Free energy of the Ising antiferromagnet in a field on the medial bow-tie lattice

The infinite medial bow-tie lattice has sites A to E in each cell (x,y). The bonds are A–B, A–C, A–D(0,−1), A–E(0,−1), B–C, B–C(−1,0), B–D, C–E, D–E, D–E(−1,0) and their translates, where a bare letter means cell 0. Each site has a spin + or −, and δᵢⱼ is 1 for equal spins and 0 otherwise, while uᵢ is 1 for + and 0 for −. The Boltzmann weight has a factor (2/5)^δᵢⱼ for each bond and 4^uᵢ for each site. Up to a shift of the energy's zero, that is H = −ΣJσᵢσⱼ − hΣσᵢ with βJ = −0.458 and βh = 0.693. Z sums these weights on a box of N sites with free boundaries. Bound p = lim (ln Z)/N, which is −βf per site.

Bounds are rounded outwards (lower ones down, upper ones up). Gaps and percentages come from the printed numbers.

Give the states +, − independent probabilities (5/7, 2/7) on A; (13/14, 1/14) on B and E; (1/5, 4/5) on C and D. By Gibbs–Bogoliubov, p is at least any state's entropy plus its mean log weight, here 0.42274 + 0.71347 ln(2/5) + (104/175) ln 4, so p ≥ 0.5928.

Order the sites by y, then x, then letter, and write the weight as a product of one factor W per site, which depends on that site and on a few earlier ones, its shield. Summing over the last site turns its W into a number R(shield), and so on backwards, so each site multiplies Z by between min R and max R. Moving a positive factor from some sites in one W to their translates in another leaves p unchanged, and can make R more even. Each site is numbered 0, and its shield 1, 2, … is the first k of its list.
A: E(0,−1), D(0,−1), C(−1,0), E(−1,0), D(1,−1), E(1,−1), D(2,−1), E(2,−1), D(−1,0)
B: A, C(−1,0), E(−1,0), D(1,−1), E(1,−1), D(−1,0), D(2,−1), E(2,−1), D(3,−1)
C: B, A, D(1,−1), E(1,−1), E(−1,0), D(2,−1), E(2,−1), D(−1,0), D(3,−1)
D: B, E(−1,0), C, D(−1,0), D(1,−1), E(1,−1), D(2,−1), E(2,−1), D(−2,0)
E: D, C, D(1,−1), E(1,−1), D(−1,0), E(−1,0), D(2,−1), E(2,−1), D(−2,0)

With nothing moved, only the sites that interact with site 0 matter.
A: W = (2/5)^(δ₀₁ + δ₀₂) · 4^u₀, so R(++) = 16/25 + 1 = 41/25, R(+−) = R(−+) = 8/5 + 2/5 = 2, R(−−) = 4 + 4/25 = 104/25.
B: W = (2/5)^(δ₀₁ + δ₀₂) · 4^u₀, so R(++) = 16/25 + 1 = 41/25, R(+−) = R(−+) = 8/5 + 2/5 = 2, R(−−) = 4 + 4/25 = 104/25.
C: W = (2/5)^(δ₀₁ + δ₀₂) · 4^u₀, so R(++) = 16/25 + 1 = 41/25, R(+−) = R(−+) = 8/5 + 2/5 = 2, R(−−) = 4 + 4/25 = 104/25.
D: W = (2/5)^(δ₀₁ + δ₀₂) · 4^u₀, so R(++) = 16/25 + 1 = 41/25, R(+−) = R(−+) = 8/5 + 2/5 = 2, R(−−) = 4 + 4/25 = 104/25.
E: W = (2/5)^(δ₀₁ + δ₀₂) · 4^u₀, so R(++) = 16/25 + 1 = 41/25, R(+−) = R(−+) = 8/5 + 2/5 = 2, R(−−) = 4 + 4/25 = 104/25.
Hence 41/25 × 41/25 × 41/25 × 41/25 × 41/25 ≤ e^(5p) ≤ 104/25 × 104/25 × 104/25 × 104/25 × 104/25, and 0.494 ≤ p ≤ 1.426.

At k = 2, move factors from 1,2 of A to 0,1 of E; 1,2 of C to 0,1 of B; 2 of A to 0 of D; 1 of A to 0 of E; 2 of C to 0 of A; 1 of C to 0 of B; 1 of D to 0 of B; 2 of D to 0 of E and 2 of E to 0 of C.
A: W = (2/5)^(δ₀₁ + δ₀₂) · 4^u₀ · (5/7)^(−u₁ − u₂ + δ₁₂) · (7/11)^u₀, so R(++) = 0.570 + 1.400 = 1.970, R(+−) = R(−+) = 1.425 + 0.560 = 1.985, R(−−) = 1.818 + 0.114 = 1.932.
B: W = (2/5)^(δ₀₁ + δ₀₂) · 4^u₀ · (4/3)^δ₀₁ · (7/11)^u₀ · (7/10)^u₀, so R(++) = 0.380 + 1 = 1.380, R(+−) = 0.950 + 0.400 = 1.350, R(−+) = 0.713 + 0.533 = 1.246, R(−−) = 1.782 + 0.213 = 1.995.
C: W = (2/5)^(δ₀₁ + δ₀₂) · 4^u₀ · (3/4)^δ₁₂ · (11/7)^(u₁ + u₂) · (8/9)^u₀, so R(++) = 1.054 + 1.852 = 2.906, R(+−) = R(−+) = 2.23492 + 0.62857 ≈ 2.863, R(−−) = 2.667 + 0.120 = 2.787.
D: W = (2/5)^(δ₀₁ + δ₀₂) · 4^u₀ · (5/7)^u₀ · (10/7)^(u₁ + u₂), so R(++) = 320/343 + 100/49 = 1020/343, R(+−) = R(−+) = 80/49 + 4/7 = 108/49, R(−−) = 20/7 + 4/25 = 528/175.
E: W = (2/5)^(δ₀₁ + δ₀₂) · 4^u₀ · (7/5)^(−u₀ + δ₀₁) · (7/10)^u₀ · (9/8)^u₂, so R(++) = 0.504 + 1.125 = 1.629, R(+−) = 1.120 + 0.400 = 1.520, R(−+) = 0.900 + 0.630 = 1.530, R(−−) = 2.000 + 0.224 = 2.224.
Hence, rounding outwards, 1.932 × 1.246 × 2.786 × 108/49 × 1.520 ≤ e^(5p) ≤ 1.986 × 1.996 × 2.906 × 528/175 × 2.224, and 0.622 ≤ p ≤ 0.870.

Next, arbitrary moved factors are optimized for each side separately, the lower one by a local search. The upper bound is then the Markov entropy decomposition, which replaces the entropy per site by that of a site given its shield. Gaps are relative to Δ = p − 0.4700, the gain over uniformly random states, which is 0.246 at the midpoint of the best bounds.
k | shield states | p ≥ | p ≤ | gap/Δ | time
2 | 20 | 0.658 | 0.776 | 48% | 0.1 s
3 | 40 | 0.699 | 0.731 | 13% | 0.2 s
4 | 80 | 0.707 | 0.725 | 7.3% | 0.2 s
5 | 160 | 0.7131 | 0.7182 | 2.1% | 0.2 s
6 | 320 | 0.7142 | 0.7171 | 1.2% | 0.4 s
7 | 640 | 0.7147 | 0.7167 | 0.81% | 0.8 s
8 | 1,280 | 0.71532 | 0.71606 | 0.30% | 4 s
9 | 2,560 | 0.71539 | 0.71600 | 0.25% | 19 s

The Bethe approximation, 0.7337, lies 7.2% of Δ above the best upper bound. At k = 6, the upper bound is 1.426 with nothing moved, 0.8815 with one-site factors, 0.7207 with pairs, 0.7173 with triples and 0.7171 with four-site factors, as with all factors.

The local distribution that attains the k = 9 upper bound has, uncertified, ⟨δᵢⱼ⟩ = 0.349 and ⟨uᵢ⟩ = 0.594, against 0.357 and 0.594 in the product state. With the weight 4^(uᵢ) changed to w^(uᵢ), the bounds on p are these.
w | product state ≥ | k = 6 ≥ | k = 6 ≤
5/3 | 0.098 | 0.2198 | 0.2230
5/2 | 0.320 | 0.4423 | 0.4454
3 | 0.424 | 0.5460 | 0.5490
4 | 0.592 | 0.7142 | 0.7171
5 | 0.727 | 0.8487 | 0.8514
6 | 0.840 | 0.9612 | 0.9637
10 | 1.172 | 1.2889 | 1.2908